The Ising ferromagnet in a field on the four-dimensional hypercubic lattice, from its Lee–Yang zeros

The infinite four-dimensional hypercubic lattice has a site at each integer (r₁,r₂,r₃,r₄). Bonds join sites that differ by (1,0,0,0), (0,1,0,0), (0,0,1,0) or (0,0,0,1). Relative to all spins up, each bond of unlike spins has weight u = e^(−2βJ) = 5/6, and each down spin z = e^(−2βh) = 1/4. Bound p = lim (ln Z)/N per site.

Bounds are rounded outwards (lower ones down, upper ones up), and the table's gaps come from the printed numbers.

By Lee and Yang all zeros lie at z = e^(iθ), so p is the mean of g(x) = ½ ln(9/16 + (1/4)x) over x = 2 − 2cos θ in [0, 4], and g's derivatives alternate in sign. The cluster expansion p = Σ bₖzᵏ gives cₖ = ⟨cos kθ⟩ = −k bₖ, and then ⟨x⟩ = 2 − 2c₁, ⟨x²⟩ = 6 − 8c₁ + 2c₂, and so on.

A cell has one site of coordination 8, four bonds, no triangles and six four-rings. Expanding the density of down spins on Weitz's tree of self-avoiding walks gives:
b₁ = u⁸, so c₁ ≈ −0.2326
b₂ = 4u¹⁴ − (9/2)u¹⁶, so c₂ ≈ −0.1363
b₃ = 28u²⁰ − 64u²² + (109/3)u²⁴, so c₃ ≈ −0.08431
b₄ = 6u²⁴ + 228u²⁶ − 834u²⁸ + 972u³⁰ − (1489/4)u³², so c₄ ≈ −0.05442
b₅ = 144u³⁰ + 1850u³² − 10464u³⁴ + 19140u³⁶ − 15024u³⁸ + (21771/5)u⁴⁰, so c₅ ≈ −0.03157
b₆ = 60u³⁴ + 2320u³⁶ + 13036u³⁸ − 125398u⁴⁰ + (986092/3)u⁴² − 400704u⁴⁴ + 237408u⁴⁶ − (110839/2)u⁴⁸, so c₆ ≈ −0.01511

For k = 0, 1, …, the moments mₖ = ⟨xᵏ⟩ begin 1, 2070241/839808, then about 7.58794, 25.5100, 89.6549, 323.529. The means of (4 − x)xᵏ begin 1288991/839808, then about 2.27260, 4.84172, 12.3853, 35.0906. These means, and the rules and series below, use the unrounded cₖ.

A Gauss, Radau or Lobatto rule replaces the spectrum by a few weighted nodes with the same moments up to order K, fixing none, one or both ends of x's range as nodes. The others are the roots of a polynomial that is orthogonal under the weight which vanishes at those ends. The rule integrates a Hermite interpolant of g, whose remainder has one sign, so rules with a node at 0 give lower bounds and the others upper bounds.
K = 1: Lobatto gives 0.3837 g(0) + 0.6163 g(4) ≈ −0.1104 + 0.1375, so p ≥ 0.027.
   Gauss gives g(2.465), so p ≤ 0.083.
K = 2: Radau gives 0.1991 g(0) + 0.8009 g(3.078) ≈ −0.0573 + 0.1148, so p ≥ 0.0575.
   Radau gives 0.6092 g(1.481) + 0.3908 g(4) ≈ −0.0212 + 0.0872, so p ≤ 0.0660.
K = 3: Lobatto gives 0.1170 g(0) + 0.5706 g(2.130) + 0.3124 g(4) ≈ −0.0337 + 0.0259 + 0.0697, so p ≥ 0.0619.
   Gauss, from the roots of x² − 4.5033x + 3.5134, gives 0.41445 g(1.0040) + 0.58555 g(3.4993) ≈ −0.04277 + 0.10621, so p ≤ 0.0635.
K = 4: Radau, from the roots of x² − 5.1692x + 5.5630, gives 0.07337 g(0) + 0.43012 g(1.5276) + 0.49651 g(3.6416) ≈ −0.02111 − 0.01230 + 0.09613, so p ≥ 0.06272.
   Radau, from the roots of x² − 3.53228x + 2.07559, gives 0.3016 g(0.7445) + 0.456149 g(2.78774) + 0.24224 g(4) ≈ −0.043659 + 0.052608 + 0.054054, so p ≤ 0.06301.

Gaps are relative to the last row's midpoint, p ≈ 0.0629.
K | p ≥ | p ≤ | gap/p
5 | 0.062865 | 0.062921 | 0.089%
6 | 0.062893 | 0.062905 | 0.019%
These rules and 6 exact moments took 1 s. The cluster expansion begins with about 0.05814 + 0.004259 + 0.0004391 + 5.315×10⁻⁵ ≈ 0.06289. Over a range of z, K = 6 gives:
z | p ≥ | p ≤
1/10 | 0.023967 | 0.023968
1/4 | 0.062893 | 0.062905
1/2 | 0.1371 | 0.1383
3/4 | 0.220 | 0.233
9/10 | 0.260 | 0.301

The magnetization is M = ⟨(15/16)/(9/16 + (1/4)x)⟩. That function's derivatives have the opposite signs, so the K = 6 rules swap sides and give 0.86349 ≤ M ≤ 0.86365. Using only |cₖ| ≤ 1 beyond order 6 would leave a gap of 2.2×10⁻⁵ in p, 1.8 times the one in the row K = 6.